Zero-point energy of TeCl₂ with the exact kinetic energy

In TeCl₂, let ρ₁ and ρ₂ be the vectors from the central Te to the two Cl atoms, in units of 2.35 Å, and θ the angle between them. Put uᵢ = 1/|ρᵢ|, zᵢ = 1 − uᵢ and d = cos θ + 0.174. With the commonest isotopes and the centre of mass removed, in cm⁻¹,

H = −0.08729(∇₁² + ∇₂²) − (0.1533∇₁ + 0.1533∇₂)² + V₁ + V₂ + 0.08729(u₁² + u₂²)(103000d² + 31000d³) + W,
Vᵢ = 296000zᵢ² − 453000zᵢ³ + 30000000zᵢ⁶,
W = 48000z₁z₂ + 29(z₁u₁d + z₂u₂d).

The potential was fitted to B3LYP/def2-TZVPP gradients near equilibrium, except for the sixth powers, which were added to keep each Vᵢ above most of its quadratic term. The rounded numbers define H. Bound the lowest of its levels E₀ ≤ E₁ ≤ … with zero angular momentum and no exchange symmetry imposed. All claims are about this model, not about experiment.

Bounds, including any figure marked "at least", are rounded outwards (lower ones down, upper ones up), and the coefficients of inequalities in the safe direction. Gaps and percentages come from the printed bounds.

Three steps lead to a solvable operator below H. The term with the sum of gradients is the central Te atom's kinetic energy, which is nonnegative and is dropped. By Sturm's theorem Vᵢ ≥ 243000zᵢ². And completing squares, 48000z₁z₂ ≥ −24000(z₁² + z₂²) and 29zᵢuᵢd ≥ −33zᵢ² − 73·0.08729uᵢ²d².

At zero angular momentum ψ depends only on the lengths ρᵢ and on c = cos θ, and on ρ₁ρ₂ψ each −∇ᵢ² acts as −∂²/∂ρᵢ² + uᵢ²L², with L² = −∂_c(1 − c²)∂_c. What is left therefore separates, since both bonds see the same angular operator L² + 102927d² + 31000d³. Its lowest levels λ are at least 315.08, 945.35 and 1574.03, as found in Legendre polynomials with the potential among high degrees replaced by its minimum.

Each bond is then a Kratzer problem k(−∂²/∂ρ² + λu²) + Dz², with levels D(1 − g/n²) for g = D/k and n = v + ½ + √(g + λ + ¼), v = 0, 1, …. For Te–Cl, k = 0.08729 and D = 243000 − 24000 − 33 = 218967, so g ≈ 2508500 and the lowest has n − √g ≈ 0.599544 and an energy of at least 165.68. Adding the two bonds' energies at the same λ, for quanta (v₁, v₂, angular), gives E₀ ≥ 331.36 from (0, 0, 0), E₁ ≥ 441.22 from (0, 0, 1), E₂ ≥ 550.76 from (0, 0, 2) and E₃ ≥ 607.29 from (0, 1, 0) (300 ms).

That bound on E₀ is 91.6 under the best upper bound below, or 22% of E₀. In the best trial state below (uncertified), the central atom's kinetic energy accounts for 43.7 of it, the lowered stretching curves for 31.8 and the cross terms for 14.0; the other 2.1 is gained by relaxing the state.

Temple's inequality needs a bound on E₁ above E₀ ≈ 422.9, and 441.22 leaves a margin of only 18. Call the separable operator H₀. The levels of H₀ + t(H − H₀) rise with t, so a lower bound at one t holds at all larger t, and for H. If at some t a level's Ritz value is under the known bound on the next, Lehmann's method bounds that level and all lower ones from below. Starting from the separable state (0, 0, 2), with 520 functions (31 s):

t | known | Ritz value of the level beneath, at this t | new bounds
1 | E₂ ≥ 550.76 | 545.7 | E₁ ≥ 545.7

Now take ρ₁^1636.3 exp(−1635ρ₁) ρ₂^1636.3 exp(−1635ρ₂) (1 − cos θ)^161(1 + cos θ)^114 times a polynomial in ρ₁, ρ₂ and cos θ. All integrals are rational multiples of its norm (3.9 s). The Ritz energy ε is an upper bound, and with E₁ ≥ 545.7 and the variance σ², Temple's lower bound is ε − σ²/(545.7 − ε), provided that the denominator is positive.

degree | functions | ε | σ² | Temple's bound | gap/E₀
0 | 1 | 425.1 | 1065 | 416.2 | 2.1%
2 | 10 | 423.06 | 101.7 | 422.22 | 0.20%
4 | 35 | 422.944 | 2.215 | 422.925 | 0.0045%
6 | 84 | 422.94198 | 0.02773 | 422.94175 | 5.4×10⁻⁵%
8 | 165 | 422.941962 | 0.0003695 | 422.941958 | 9.5×10⁻⁷%

So 422.941958 ≤ E₀ ≤ 422.941962 for TeCl₂. The harmonic frequencies of this H are 370.638, 353.539 and 123.438, and half their sum, 423.8075, is too high by at least 0.86. The best state has ⟨zᵢ⟩ = 0.00131 and ⟨d⟩ = −0.00088, uncertified.

Gaps and ratios use the printed bounds unless stated. Intermediate decimals and uncertified values are each rounded from full precision, but the half sum and the gain from relaxing use the printed ones. The final lower bound is the row of degree 8.